Li₃Be¹²⁺ as a kite: a lower bound from the local energy of a combination of Slater functions

An electron moves around these fixed nuclei, with positions (x, y, z) in bohr:
  1: charge 4 at (0.626, 0, 0)
  2: charge 3 at (−0.814, 0, 0)
  3: charge 3 at (−0.334, 0.48, 0)
  4: charge 3 at (−0.334, −0.48, 0)
E is the ground-state energy. In atomic units, without the constant repulsion between the nuclei, H = −∇²/2 + V, where V is the sum over the nuclei of −(charge)/(distance from the nucleus). Write Δ for ∇².
A variational calculation with many Gaussians gives E ≈ −17.90 (computed). The task is to prove a lower bound without a basis set.

Terms that are alike share a coefficient, and are written as sums:
  Σ is over all the nuclei
  Σ_B is over nucleus 2
  Σ_K is over the pairs (2, 3) and (2, 4), 0.68 apart
  Σ_M is over the pairs (1, 3) and (1, 4), 1.1 apart
  Σ_N is over the pair (1, 2), 1.4 apart
  Σ_T is over the triple (2, 3, 4)
Inside a sum, a, b and d are the electron's distances from the first, second and third nucleus. So |∇a| = 1 and Δa = 2/a, and c = ∇a·∇b is the cosine of the angle between the directions to the two nuclei. Also r² = x² + y² + z².

For a positive function P, which may have cusps but no kink across a surface, the local energy of φ = P is
  W = Hφ/φ = V − ΔP/(2P).
For any state ψ, integration by parts gives ⟨ψ|H − W|ψ⟩ = ∫|∇ψ − ψ∇φ/φ|²/2 ≥ 0, so E ≥ inf W (Barta's inequality). If P is a linear combination of fixed functions, W ≥ a given bound is one linear constraint on the coefficients for each point, so the best bound comes from linear programs, and needs no integrals. Only a few constraints are active. Adding a multiple of f to P changes W at the rate ((V − W)f − Δf/2)/P. The sum of these rates, weighted by the active constraints' Lagrange multipliers, is the rate at which the best bound starts to change, so it gives the coefficient's sign. The exception is an f that outgrows P far away, as a negative coefficient would then make P negative. Limits are for ε → 0⁺. Where W diverges, the constraint is that its leading coefficient is not negative, and the rates are those of that coefficient. The rates use the printed coefficients. Multipliers and optimized values are only computed. The multipliers add up to 1, apart from those where W diverges, and negligible ones are left out. “Proved” means that P > 0 and W ≥ the bound were verified for all configurations by interval arithmetic on boxes, with 1/r as a coordinate far away, and with each pole bounded through its coefficient. Proved bounds are rounded down, and the gaps and their percentages come from the bounds and E as printed.

Far away, W tends to −k²/2 if P falls off as exp(−kr), so the bound can only approach E if k ≤ √(−2E) ≈ 5.98. Start with equal orbitals on all the nuclei, P = Σ(exp(−5a)). At a nucleus, W has a pole with coefficient 5/P minus the charge. For one nucleus of each kind:
  nucleus 1: P ≈ 1.010, coefficient 0.950
  nucleus 2: P ≈ 1.068, coefficient 1.682
  nucleus 3: P ≈ 1.046, coefficient 1.780
No pole is negative, and E ≥ −25.2 is proved, which leaves a gap of 7.3 to the computed E. W is lowest at (−0.35, 0, 0), 0.46 from nucleus 2, which is constraint (1).

Each new term comes from a scan of simple ones, with exponents and constants sized from the variational calculation. Every candidate in turn is added, with all the coefficients roughly optimized, and is set aside if that fails or makes them very large. One of the rest is picked by how close its bound comes to the computed E, with a penalty for a long formula. The other candidates shown are sampled afterwards, favouring those that gain, but leaving out any that beat it or nearly tie. Pairs of the candidates shown are tried too, though some may be skipped. A pair is kept only if it looks clearly better than those tried that include the term picked and have no tiny coefficient. The search also tries dropping a term that it added earlier. These tries are reported only when they are adopted.

Round 1. About 140 candidates are tried for a term βf, including these:
  f = Σ_N((a + b) exp(−2.5a − 2.5b)), Δf = Σ_N((2/a − 5(a + b)/a + 2/b − 5(a + b)/b − 10(1 + c) + 12.5(1 + c)(a + b)) exp(−2.5a − 2.5b)). It outgrows P far away, so β ≥ 0.
  f = Σ_M(exp(−5a − 5b)), Δf = Σ_M((−10/a − 10/b + 50 + 50c) exp(−5a − 5b)).
  f = Σ_N(exp(−2.5a − 2.5b)), Δf = Σ_N((−5/a − 5/b + 12.5(1 + c)) exp(−2.5a − 2.5b)).
  f = Σ_M(exp(−7.5a − 7.5b)), Δf = Σ_M((−15/a − 15/b + 112.5(1 + c)) exp(−7.5a − 7.5b)).
With all the coefficients optimized again:
  f | rate at (1) | best β | bound
  Σ_N((a + b) exp(−2.5a − 2.5b)) | 1.1 | 11 | −21.8
  Σ_M(exp(−5a − 5b)) | −0.039 | no gain (meaning under about 1% of what is left to gain)
  Σ_N(exp(−2.5a − 2.5b)) | 0.96 | 18 | −21.5
  Σ_M(exp(−7.5a − 7.5b)) | −0.0041 | −25 | −25.1
Keep Σ_N(exp(−2.5a − 2.5b)), so that P = Σ(exp(−5a)) + β Σ_N(exp(−2.5a − 2.5b)).
With β = 20, E ≥ −21.6 is proved, which leaves a gap of 3.7.
At the optimum, the active constraint is:
  (1) (−0.5, 0.3, 0), 0.24 from nucleus 3: multiplier 1

Round 2. About 140 candidates are tried for a term γf, including these:
  f = Σ_M((a − b) exp(−5a)), Δf = Σ_M((2/a − 2/b − 20 + 10b/a + 25a − 25b + 10c) exp(−5a)).
  f = Σ_K(exp(−2.5a − 2.5b)/(a + b)), Δf = Σ_K((−5/(a(a + b)) − 5/(b(a + b)) + 12.5(1 + c)/(a + b) − 2/(a(a + b)²) − 2/(b(a + b)²) + 10(1 + c)/(a + b)² + 4(1 + c)/(a + b)³) exp(−2.5a − 2.5b)).
  f = Σ_K(exp(−a − 4b)), Δf = Σ_K((−2/a − 8/b + 17 + 8c) exp(−a − 4b)).
  f = Σ_K(exp(−5b)/(0.5 + a)), Δf = Σ_K((−10/(b(0.5 + a)) + 25/(0.5 + a) − 2/(a(0.5 + a)²) + 10c/(0.5 + a)² + 2/(0.5 + a)³) exp(−5b)).
With all the coefficients optimized again:
  f | rate at (1) | best γ | bound
  Σ_M((a − b) exp(−5a)) | −0.029 | −1.7 | −21.4
  Σ_K(exp(−2.5a − 2.5b)/(a + b)) | 6.4 | 0.52 | −20.4
  Σ_K(exp(−a − 4b)) | 2.6 | 1.9 | −19.5
  Σ_K(exp(−5b)/(0.5 + a)) | 3.5 | 1.1 | −19.9
Keep Σ_K(exp(−a − 4b)), so that P = Σ(exp(−5a)) + β Σ_N(exp(−2.5a − 2.5b)) + γ Σ_K(exp(−a − 4b)).
With γ = 2 and β = 20, E ≥ −19.54 is proved, which leaves a gap of 1.6.
At the optimum, the active constraints are:
  (1) (−0.77, 0.27, 0), 0.27 from nucleus 2: multiplier 1
  (2) (0.626 + ε, 0, 0), on nucleus 1: the coefficient of 1/ε in W, multiplier 0.34

Round 3. About 140 candidates are tried for a term δf, including these:
  f = Σ_M((b − a) exp(−5b)), Δf = Σ_M((−2/a + 2/b − 20 + 10a/b − 25a + 25b + 10c) exp(−5b)).
  f = Σ_K(exp(−5b)/(1 + a)), Δf = Σ_K((−10/(b(1 + a)) + 25/(1 + a) − 2/(a(1 + a)²) + 10c/(1 + a)² + 2/(1 + a)³) exp(−5b)).
  f = Σ_N(exp(−5a)/(1 + b)), Δf = Σ_N((−10/(a(1 + b)) + 25/(1 + b) − 2/(b(1 + b)²) + 10c/(1 + b)² + 2/(1 + b)³) exp(−5a)).
  f = Σ_K(a exp(−5b)), Δf = Σ_K((2/a − 10a/b + 25a − 10c) exp(−5b)). It outgrows P far away, so δ ≥ 0.
  f = Σ_N(exp(−5a)/(0.5 + b)), Δf = Σ_N((−10/(a(0.5 + b)) + 25/(0.5 + b) − 2/(b(0.5 + b)²) + 10c/(0.5 + b)² + 2/(0.5 + b)³) exp(−5a)).
With all the coefficients optimized again:
  f | rates at (1), (2) | weighted sum | best δ | bound
  Σ_M((b − a) exp(−5b)) | 0.62, −0.020 | 0.61 | 0.69 | −19.09
  Σ_K(exp(−5b)/(1 + a)) | −0.25, −0.0099 | −0.25 | −2.9 | −19.16
  Σ_N(exp(−5a)/(1 + b)) | −0.0076, 0.25 | 0.077 | 0.44 | −19.49
  Σ_K(a exp(−5b)) | −0.84, −0.035 | −0.85 | no gain
  Σ_N(exp(−5a)/(0.5 + b)) | −0.012, 0.31 | 0.093 | 0.32 | −19.49
Keep Σ_M((b − a) exp(−5b)), so that P = Σ(exp(−5a)) + β Σ_N(exp(−2.5a − 2.5b)) + γ Σ_K(exp(−a − 4b)) + δ Σ_M((b − a) exp(−5b)).
With δ = 0.7, γ = 2 and β = 16, E ≥ −19.11 is proved, which leaves a gap of 1.2.
At the optimum, the active constraints are:
  (1) (−0.77, 0.25, 0.15), 0.29 from nucleus 2: multiplier 1
  (2) (ε − 0.334, 0.48, 0), on nucleus 3: the coefficient of 1/ε in W, multiplier 0.33

Round 4. So far k = 5. Try other values in P = Σ(exp(−ka)) + β Σ_N(exp(−0.5ka − 0.5kb)) + γ Σ_K(exp(−0.2ka − 0.8kb)) + δ Σ_M((b − a) exp(−kb)), optimizing the coefficients for each:
  k = 4.3: −21.11
  k = 4.7: −19.60
  k = 5: −19.09
  k = 5.2: −19.32
  k = 5.6: −20.25
  k = 5.9: −21.28
So k stays at 5.

Round 5. About 140 candidates are tried for a term ηf, including these:
  f = Σ_N(exp(−a − 4b)), Δf = Σ_N((−2/a − 8/b + 17 + 8c) exp(−a − 4b)).
  f = Σ_B(a² exp(−10a)), Δf = Σ_B((6 − 60a + 100a²) exp(−10a)).
  f = Σ_T(exp(−1.7a − 1.7b − 1.7d)).
  f = Σ_K(ab exp(−5a − 5b)), Δf = Σ_K((2a/b + 2b/a − 10a(2 + c) − 10b(2 + c) + 2c + 50ab(1 + c)) exp(−5a − 5b)).
With all the coefficients optimized again:
  f | rates at (1), (2) | weighted sum | best η | bound
  Σ_N(exp(−a − 4b)) | 0.24, −0.044 | 0.23 | 2.1 | −18.80
  Σ_B(a² exp(−10a)) | 0.089, −0.0010 | 0.089 | 4.7 | −18.77
  Σ_T(exp(−1.7a − 1.7b − 1.7d)) | 0.17, −0.053 | 0.15 | 4.7 | −18.60
  Σ_K(ab exp(−5a − 5b)) | 0.043, −0.015 | 0.038 | 17 | −18.76
Keep Σ_T(exp(−1.7a − 1.7b − 1.7d)), so that P = Σ(exp(−5a)) + β Σ_N(exp(−2.5a − 2.5b)) + γ Σ_K(exp(−a − 4b)) + δ Σ_M((b − a) exp(−5b)) + η Σ_T(exp(−1.7a − 1.7b − 1.7d)).
With η = 5, δ = 0.5, γ = 1.2 and β = 9.5, E ≥ −18.61 is proved, which leaves a gap of 0.71.

In all, P = Σ(exp(−5a)) + 9.5 Σ_N(exp(−2.5a − 2.5b)) + 1.2 Σ_K(exp(−a − 4b)) + 0.5 Σ_M((b − a) exp(−5b)) + 5 Σ_T(exp(−1.7a − 1.7b − 1.7d))
gives E ≥ −18.61. The gap is 4.0% of the binding energy, −E.